Casimir inequalities for the spin-(½, 3/2, ½) Heisenberg isosceles triangular tube

Each cell n ∈ ℤ has spins aₙ, bₙ and cₙ of lengths ½, 3/2 and ½ (ħ = 1), and

H = Σₙ [2 (aₙ·aₙ₊₁ + bₙ·bₙ₊₁ + cₙ·cₙ₊₁) + aₙ·bₙ + bₙ·cₙ + 3 aₙ·cₙ].

Bound the ground-state energy per cell, e, in exact rationals by adding angular momenta.

Bounds and percentage ranges are rounded outwards (lower ends down, upper ends up), but a fraction's decimal after ≈ is rounded to the nearest. The gap and percentages come from the printed bounds.

Averaged over n, let x = ⟨aₙ·aₙ₊₁ + cₙ·cₙ₊₁⟩/2, y = ⟨bₙ·bₙ₊₁⟩, z = ⟨aₙ·bₙ + bₙ·cₙ⟩/2 and u = ⟨aₙ·cₙ⟩, so that e = 4x + 2y + 2z + 3u. A block here is two groups of spins, with one coupling inside each and one between them. The pairs in a group of total length A add up to [A(A + 1) − Σs(s + 1)]/2, and groups of lengths A ≥ B have a scalar product in [−B(A + 1), AB]. A block's lowest level, averaged over its images under the lattice's symmetries, is a linear inequality on the means, and a linear program combines these.

Single bonds give x ≥ −3/4, y ≥ −15/4, z ≥ −5/4 and u ≥ −3/4, so e ≥ −3 − 15/2 − 5/2 − 9/4 = −61/4 = −15.25.

Blocks of three spins:
- a₂·(a₁ + a₃) ≥ −½×(1 + 1), so x ≥ −1/2 (the last optimum had −3/4).
- a₁·(c₁ + a₂) ≥ −½×(1 + 1), so x + u ≥ −1 (was −3/2).
- b₂·(b₁ + b₃) ≥ −3/2×(3 + 1), so y ≥ −3 (was −15/4).
- With a₁ + c₁ of length 0 or 1, 2 b₁·(a₁ + c₁) + 5 a₁·c₁ is at least 0 − 15/4 = −15/4 or −5 + 5/4 = −15/4, so 4z + 5u ≥ −15/4 (was −35/4).
Then e = (7/2)x + (1/2)(x + u) + 2y + (1/2)(4z + 5u) ≥ −7/4 − 1/2 − 6 − 15/8 = −81/8 = −10.125. An optimal point is x = −1/2, y = −3, z = −5/16, u = −1/2.

Blocks of four spins:
- a₂·(a₁ + c₂ + a₃) ≥ −½×(3/2 + 1), so 2x + u ≥ −5/4 (was −3/2).
Then e = 3x + (1/2)(2x + u) + 2y + (1/2)(4z + 5u) ≥ −3/2 − 5/8 − 6 − 15/8 = −10. An optimal point is x = −1/2, y = −3, z = −5/8, u = −1/4. Such blocks of five or six gain nothing in x, y, z and u alone.

Bring in the uncoupled p = ⟨aₙ·bₙ₊₁ + bₙ·aₙ₊₁ + bₙ·cₙ₊₁ + cₙ·bₙ₊₁⟩/4 and q = ⟨bₙ·bₙ₊₂⟩, which must cancel in the end:
- With b₁ + a₂ + c₂ + b₃ of length 0, 1, 2, 3 or 4, 8 b₂·(b₁ + a₂ + c₂ + b₃) + 3 (b₁·a₂ + b₁·c₂ + b₁·b₃ + a₂·c₂ + a₂·b₃ + c₂·b₃) is at least −27/2, −61/2, −81/2, −87/2 or −87/2, so 16y + 16z + 3u + 12p + 3q ≥ −87/2.
- With a₁ + c₁ of length 0 or 1, −2 b₂·(a₁ + c₁) + 3 a₁·c₁ is at least 0 − 9/4 = −9/4 or −3 + 3/4 = −9/4, so 3u − 4p ≥ −9/4.
- b₁·b₃ ≤ 3/2×3/2, so q ≤ 9/4.
Then e = x + (3/2)(2x + u) + (1/8)(16y + 16z + 3u + 12p + 3q) + (3/8)(3u − 4p) − (3/8)q ≥ −1/2 − 15/8 − 87/16 − 27/32 − 27/32 = −19/2 = −9.5. An optimal point is x = −1/2, y = −11/4, z = −5/8, u = −1/4, p = 3/8, q = 9/4.

All two-group blocks of up to six among seven consecutive spins (ordered a₁, b₁, c₁, a₂, …), with 10 unknowns, give e ≥ −1403/148 ≈ −9.4797 from 9 inequalities, a separate certificate that is not printed. The uncoupled p and q were picked with hindsight, by trying subsets of the means in this program's certificate.

From above, take products of blocks in which two groups at full length are coupled to their least total spin. The projection theorem gives the moments, and a bond between blocks has their product. Periods of 1, 2 and 3 cells were searched.
- Single spins, repeated every two cells: point a₁, c₁, b₂ up and b₁, a₂, c₂ down. Then x = −1/4, y = −9/4, z = −3/4 and u = 1/4, so e ≤ −25/4 = −6.25.
- Pairs, repeated every two cells: couple a₁ with c₁ to a singlet, so that ⟨a₁·c₁⟩ = −3/4; likewise a₂ with c₂; point b₁ up and b₂ down. Then x = 0, y = −9/4, z = 0 and u = −3/4, so e ≤ −27/4 = −6.75.
- Up to four spins, repeated every two cells: couple a₁ + c₂ (spin 1) with c₁ + a₂ (spin 1) to a singlet, so that, for example, ⟨a₁·c₁⟩ = −1/2; point b₁ up and b₂ down. Then x = (−2×1/2 + 2×0)/4 = −1/4, y = −9/4, z = 0 and u = −1/2, so e ≤ −7.

Numerically, locally translation-invariant density matrices on 9 spins certify e ≥ −9.063 (2 s for the best cluster tried), and a matrix-product state of bond dimension 32 certifies e ≤ −8.581 (2 s). The gap between the rational bounds −1403/148 (from all two-group blocks) and −7 is 2.48, about 29% of |e| ≈ 8.581. By the numerical bounds, the rational lower bound's own error is 16 to 37% of that gap.

The matrix-product state has x = −0.3065, y = −2.8028, z = −0.1431, u = −0.4880, p = 0.1170 and q = 1.8638 (uncertified). Its excess over −19/2, which includes its own error, is the sum of each inequality's slack times its multiplier:

inequality | slack | multiplier | product
x ≥ −1/2 | 0.1935 | 1 | 0.1935
2x + u ≥ −5/4 | 0.1490 | 3/2 | 0.2235
16y + 16z + 3u + 12p + 3q ≥ −87/2 | 1.8970 | 1/8 | 0.2371
3u − 4p ≥ −9/4 | 0.3180 | 3/8 | 0.1193
q ≤ 9/4 | 0.3862 | 3/8 | 0.1448

These products, from the rounded means, add up to 0.9182.

With coupling J on the u bonds, e = 4x + 2y + 2z + Ju. Keep to coupled pairs. Other blocks then matter too:
- a₂·(a₁ + b₂ + a₃) ≥ −½×(5/2 + 1), so 2x + z ≥ −7/4.

J | optimal x, y, z, u | e ≥
0 to 5/2 | −1/2, −3, −3/4, −3/20 | −19/2 − (3/20)J
5/2 to 9/2 | −1/2, −3, −5/8, −1/4 | −37/4 − (1/4)J
9/2 to 8 | −1/4, −3, 0, −3/4 | −7 − (3/4)J